A one-dimensional mixture of one Bose gas and one Fermi gas with contact repulsion

Spinless particles fill an infinite line, with ħ = 1, total density 1 and pair potentials λc δ(x − x′). We bound the ground-state energy per particle, E, at λ = 0.02, 0.1, 1 and 5.

Species | Density | Mass | c with A | c with B
A (boson) | 0.2 | 1 | 4 | 1
B (fermion) | 0.8 | 2 | 1 | –

Bounds on E and e(γ) are rounded outwards (lower ones down, upper ones up). Gaps come from the printed numbers.

A Lieb–Liniger gas of density n, inverse mass μ and coupling g has the energy density μn³e(γ)/2, with γ = g/(μn). Here e rises from γ at weak coupling to π²/3, and is enclosed from its integral equation, at the unrounded γ. The lowest state of any symmetry is bosonic, so this is a lower bound for any set of species that share μ and g. Split H into such pieces, where the μ's of those that hold a species add to at most its 1/mass, and the g's of those that hold a pair to at most its λc. The pieces' energies add to a lower bound. Like fermions never meet, so their coupling counts as ∞.

λ | Piece | n | μ | g | γ | e(γ) ≥ | Energy
0.02 | AB | 1 | 0.0019 | 0.02 | 10.5 | 2.34665 | 0.0022293
0.02 | A | 0.2 | 0.9981 | 0.06 | 0.301 | 0.236451 | 0.0009440
0.02 | B | 0.8 | 0.4981 | ∞ | ∞ | 3.28986 | 0.4195019
So E ≥ 0.42267.
0.1 | AB | 1 | 0.0089 | 0.1 | 11.2 | 2.3911 | 0.01064
0.1 | A | 0.2 | 0.9911 | 0.3 | 1.51 | 0.86774 | 0.00344
0.1 | B | 0.8 | 0.4911 | ∞ | ∞ | 3.2898 | 0.41360
So E ≥ 0.4276.
1 | AB | 1 | 0.089 | 1 | 11.2 | 2.391 | 0.1064
1 | A | 0.2 | 0.911 | 3 | 16.5 | 2.624 | 0.0096
1 | B | 0.8 | 0.411 | ∞ | ∞ | 3.289 | 0.3461
So E ≥ 0.462.
5 | AB | 1 | 0.44 | 5 | 11.4 | 2.398 | 0.5276
5 | A | 0.2 | 0.56 | 15 | 134 | 3.193 | 0.0072
5 | B | 0.8 | 0.06 | ∞ | ∞ | 3.289 | 0.0505
So E ≥ 0.585.

From above, a group of species shares one Lieb–Liniger wavefunction, with μ averaged over its particles and g over its pairs. Groups that overlap are independent, and add the mean field λc n n′ for each two of their species. Separate domains divide the line; n is then the density inside one, and its energy is weighted by its share.

λ | Group | Domain (share) | n | μ | g | γ | e(γ) ≤ | Energy
0.02 | A | 1 (1) | 0.2 | 1 | 0.08 | 0.400 | 0.30292 | 0.001212
0.02 | B | 1 (1) | 0.8 | 0.5 | ∞ | ∞ | 3.2899 | 0.421107
Mean field adds 0.003200, so E ≤ 0.42552.
0.1 | A | 1 (1) | 0.2 | 1 | 0.4 | 2.00 | 1.051 | 0.00420
0.1 | B | 1 (1) | 0.8 | 0.5 | ∞ | ∞ | 3.290 | 0.42112
Mean field adds 0.01600, so E ≤ 0.4414.
1 | A | 1 (1) | 0.2 | 1 | 4 | 20.0 | 2.725 | 0.0109
1 | B | 1 (1) | 0.8 | 0.5 | ∞ | ∞ | 3.290 | 0.4211
Mean field adds 0.1600, so E ≤ 0.592.
5 | A | 1 (0.22) | 10/11 | 1 | 20 | 22.0 | 2.769 | 0.2288
5 | B | 2 (0.78) | 40/39 | 0.5 | ∞ | ∞ | 3.290 | 0.6922
So E ≤ 0.921.

Method | λ = 0.02 | λ = 0.1 | λ = 1 | λ = 5
E ≥, pieces of one species (0.02 s per λ) | 0.42231 | 0.4253 | 0.431 | 0.433
E ≥, pieces of up to two species (0.03 s) | 0.42267 | 0.4276 | 0.462 | 0.585
E ≤, all independent | 0.42552 | 0.4414 | 0.592 | 1.234
E ≤, one group | 0.98697 | 0.9870 | 0.987 | 0.987
E ≤, all apart | 0.49483 | 0.5816 | 0.812 | 0.921
E ≤, best grouping | 0.42552 | 0.4414 | 0.592 | 0.921
best gap/upper bound | 0.67% | 3.1% | 22% | 36%